The mixture A₁₀B₆ in a two-dimensional trap, with Gaussian forces

Ten bosons A of mass 4 and six bosons B of mass 1 move in ℝ², each with p²/2m + ½mx² (ħ = ω = 1). A pair at distance r has V = 0.1 exp(−r²/2.25) for AA, V = −0.1 exp(−r²/2.25) for AB and V = 0.2 exp(−r²/2.25) for BB. E is the ground-state energy.

Bounds, including those on the pairs' levels, are rounded outwards (lower ones down, upper ones up). The gap and percentages come from the printed numbers.

The total mass is 40 + 6 = 46. Post's identity makes H − 1 a sum of pair terms ½wp² + ½kr² + V, with k = mm′/46 and w = (m + m′)²/(46mm′). Bazley's projection certifies their levels.
pair | number | k | w | √(wk) | first order | level ≥
AA | 45 | 8/23 | 2/23 | 0.1739 | 0.1739 + 0.0818 | 0.2550
AB | 60 | 2/23 | 25/184 | 0.1087 | 0.1087 − 0.0643 | 0.0420
BB | 15 | 1/46 | 2/23 | 0.04348 | 0.0435 + 0.1059 | 0.1135
So E ≥ 1 + 45 × 0.2550 + 60 × 0.0420 + 15 × 0.1135 = 16.6975.

The internal kinetic energy of A₁₀ and B₆ can be reshared, since any normalized mix of pᵢ − P/N, pⱼ − P′/N′ and two species' relative momentum is conjugate to r, with P and P′ their total momenta. A share s from N bosons of total mass M gives like pairs w = 4s/M, and n unlike pairs √w = Σ√(s(N − 1)²/Mn) + √((M + M′)²/46MM′n). A gives 0.792 (was 20/23) to AA and 0.208 (was 3/23) to AB; B gives 0.938 (was 20/23) to AB and 0.062 (was 3/23) to BB (0.27 s to optimize).
pair | w, rounded down | √(wk) | first order | level ≥
AA | 0.792 × 1/10 ≥ 0.079200 | 0.1660 | 0.1660 + 0.0825 | 0.2477
AB | [√(0.208 × 27/800) + √(0.938 × 5/72) + √(23/7200)]² ≥ 0.15644 | 0.1166 | 0.1166 − 0.0627 | 0.0516
BB | 0.062 × 2/3 ≥ 0.041333 | 0.02998 | 0.0300 + 0.1240 | 0.1034
Now E ≥ 1 + 45 × 0.2477 + 60 × 0.0516 + 15 × 0.1034 = 16.7935.

From above take exp(−½Σar²), with a = 0.319 for AA, 0.104 for AB and −0.00123 for BB. A pair has ⟨r²⟩ = R and ⟨exp(−r²/2.25)⟩ = (1 + R/2.25)^(−1), where R is its resistance in a network of conductances a. Modes within A have stiffness 10 × 0.319 + 6 × 0.104 = 3.814 and within B have stiffness 10 × 0.104 − 6 × 0.00123 = 1.03262. Energies are rounded up.
pair | R | (1/2)a(1/m + 1/m′) | (1/2)kR | ⟨V⟩ | all such pairs
AA | 2/3.814 ≈ 0.5244 | 0.07975 | 0.09120 | 0.08110 | 11.34225
AB | (9/10)/3.814 + (5/6)/1.03262 + 1/6.240 ≈ 1.2032 | 0.06500 | 0.05232 | −0.06515 | 3.13020
BB | 2/1.03262 ≈ 1.9368 | −0.00123 | 0.02106 | 0.10749 | 1.90980
With the centre of mass, E ≤ 17.3823.

So 16.7935 ≤ E ≤ 17.3823. The gap 0.5888 is 6.4% of the trial state's Σ|⟨V⟩| = 9.17, and resharing closed 14% of Post's. Gaussians of the unrounded widths overshoot the reshared levels by totals of 0.0053 for AA, 0.0347 for AB and 0.5373 for BB, leaving 0.0115 for the trial state's extra kinetic energy and rounding. Repulsion wins, as E is above the free 16.

Changing only AB gives:
V for AB | A's share to AB | Post | reshared | upper
0.1 exp(−r²/2.25) | 0.1 | 24.383 | 24.392 | 24.762
−0.05 exp(−r²/2.25) | 0.18 | 18.731 | 18.785 | 19.312
−0.2 exp(−r²/2.25) | 0.264 | 12.461 | 12.682 | 13.380